Width of the second band of the optical superlattice 8 cos 2x − 12 cos 4x − 12 cos 6x

An atom on the infinite line has H = −d²/dx² + V with V = 8 cos 2x − 12 cos 4x − 12 cos 6x, of period π, in recoil units. Bound the width of band 2, counting the lowest as 1.

Bounds are rounded outwards (lower ones down, upper ones up). Percentages, and bounds on the width for this V, come from the printed numbers.

V is even, so by Floquet theory gap n lies between the levels aₙ and bₙ that grow out of cos nx and sin nx. Band 2 runs from max(a₁, b₁) to min(a₂, b₂), and bounding all four as below shows that these are a₁ and a₂. Subdividing the period proves V ≥ v = −16.1, against −32 from the amplitudes alone.

a₁ is the lowest level among cos x, cos 3x, cos 5x, …, where
V cos x = 4 cos x − 2 cos 3x − 12 cos 5x − 6 cos 7x
V cos 3x = −2 cos x − 6 cos 3x + 4 cos 5x − 6 cos 7x − 6 cos 9x
V cos 5x = −12 cos x + 4 cos 3x + 4 cos 7x − 6 cos 9x − 6 cos 11x
V cos 7x = −6 cos x − 6 cos 3x + 4 cos 5x + 4 cos 9x − 6 cos 11x − 6 cos 13x
V cos 9x = −6 cos 3x − 6 cos 5x + 4 cos 7x + 4 cos 11x − 6 cos 13x − 6 cos 15x
Twice the mean of f(H − E)g, for f and g up to cos 9x, is the matrix

  [5 − E, −2, −12, −6, 0]
  [−2, 3 − E, 4, −6, −6]
  [−12, 4, 25 − E, 4, −6]
  [−6, −6, 4, 49 − E, 4]
  [0, −6, −6, 4, 81 − E]

At E = −1.2 its pivots in Gaussian elimination (exact in sign) are 6.20, 3.55, 2.97, 8.61 and −4.18. As one is negative, min–max gives a₁ < −1.2. On the omitted waves H − E ≥ q² + v − E, where q ≥ 11 is the wave number. So the Schur complement is at least the matrix minus Σ uuᵀ/(q² + v − E), with u each wave's column of couplings. For the lower bound take E = −1.28:

omitted | u | denominator
cos 11x | (0, 0, −6, −6, 4) | 121 − 16.1 + 1.28 = 106.18
cos 13x | (0, 0, 0, −6, −6) | 169 − 16.1 + 1.28 = 154.18
cos 15x | (0, 0, 0, 0, −6) | 225 − 16.1 + 1.28 = 210.18

The entries that change are
(3, 3): 26.28 − 36/106.18 ≈ 25.941
(3, 4): 4 − 36/106.18 ≈ 3.661
(3, 5): −6 + 24/106.18 ≈ −5.774
(4, 4): 50.28 − 36/106.18 − 36/154.18 ≈ 49.707
(4, 5): 4 + 24/106.18 − 36/154.18 ≈ 3.993
(5, 5): 82.28 − 16/106.18 − 36/154.18 − 36/210.18 ≈ 81.725

The pivots become 6.28, 3.64, 3.00, 8.47 and 1.71. As none is negative, a₁ ≥ −1.28.

a₂ is the second level among 1, cos 2x, cos 4x, …, where
V × 1 = 8 cos 2x − 12 cos 4x − 12 cos 6x
V cos 2x = 4 − 6 cos 2x − 2 cos 4x − 6 cos 6x − 6 cos 8x
V cos 4x = −6 − 2 cos 2x + 4 cos 6x − 6 cos 8x − 6 cos 10x
V cos 6x = −6 − 6 cos 2x + 4 cos 4x + 4 cos 8x − 6 cos 10x − 6 cos 12x
V cos 8x = −6 cos 2x − 6 cos 4x + 4 cos 6x + 4 cos 10x − 6 cos 12x − 6 cos 14x
Up to cos 8x the matrix is

  [−2E, 8, −12, −12, 0]
  [8, −2 − E, −2, −6, −6]
  [−12, −2, 16 − E, 4, −6]
  [−12, −6, 4, 36 − E, 4]
  [0, −6, −6, 4, 64 − E]

At E = −0.96 its pivots are 1.92, −34.4, 8.99, 8.12 and −1.29. As two are negative, a₂ < −0.96. For the lower bound take E = −1.1:

omitted | u | denominator
cos 10x | (0, 0, −6, −6, 4) | 100 − 16.1 + 1.1 = 85
cos 12x | (0, 0, 0, −6, −6) | 144 − 16.1 + 1.1 = 129
cos 14x | (0, 0, 0, 0, −6) | 196 − 16.1 + 1.1 = 181

The entries that change are
(3, 3): 17.1 − 36/85 ≈ 16.67647
(3, 4): 4 − 36/85 ≈ 3.57647
(3, 5): −6 + 24/85 ≈ −5.71765
(4, 4): 37.1 − 36/85 − 36/129 ≈ 36.39740
(4, 5): 4 + 24/85 − 36/129 ≈ 4.00328
(5, 5): 65.1 − 16/85 − 36/129 − 36/181 ≈ 64.43380

The pivots become 2.20, −30.0, 9.03, 7.90 and 0.422. As only one is negative, a₂ ≥ −1.1.

So 0.1 ≤ a₂ − a₁ ≤ 0.32. With other numbers of waves in each sector:

waves | a₁ | a₂ | uncertainty/width | time
2 | [−5.8, 1.8] | [−5.0, 4.8] | 9082% | 3 ms
3 | [−1.7, −0.6] | [−2.5, 1.2] | 2505% | 3 ms
4 | [−1.32, −1.07] | [−1.28, −0.48] | 548% | 2 ms
5 | [−1.278, −1.207] | [−1.10, −0.96] | 110% | 2 ms
6 | [−1.2680, −1.2627] | [−1.079, −1.055] | 15% | 3 ms
7 | [−1.26745, −1.26674] | [−1.0761, −1.0734] | 1.8% | 2 ms
8 | [−1.267399, −1.267310] | [−1.07582, −1.07557] | 0.18% | 3 ms
9 | [−1.2673937, −1.2673893] | [−1.075805, −1.075780] | 0.015% | 3 ms
10 | [−1.26739346, −1.26739307] | [−1.0758036, −1.0758019] | 0.0011% | 3 ms
11 | [−1.26739344, −1.26739341] | [−1.07580347, −1.07580336] | 7.3×10⁻⁵% | 3 ms

The width therefore lies in [0.19158994, 0.19159008], about 6.4% of the free value 4 − 1. Against a₂ ≈ −1.0758, the upper bound from five waves, −0.9695, is 0.1063 too high and the lower one, −1.0969, is 0.0211 too low. Using the smallest denominator throughout would leave it 0.0350 too low. Aronszajn's projection of V − v on the same waves leaves it 0.0101 too low.

A band's Wannier function is centred on x = 0 if its two edges have the same parity, and on π/2 otherwise (Kohn, Zak). Certified with up to 24 waves, and rounded outwards:

band | bottom | top | centre
1 | a₀ ≥ −7.7556 | b₁ ≤ −7.7472 | π/2
2 | a₁ ≥ −1.2674 | a₂ ≤ −1.0758 | 0
3 | b₂ ≥ 1.0040 | a₃ ≤ 1.2899 | π/2
4 | b₃ ≥ 15.2513 | a₄ ≤ 16.4516 | π/2

Changing one amplitude:

amplitude of cos 6x | width of band 2
12 | [0.271, 0.272]
0 | [0.354, 0.355]
−6 | [0.281, 0.282]
−12 | [0.191, 0.192]
−24 | [0.103, 0.104]
−36 | [0.0365, 0.0366]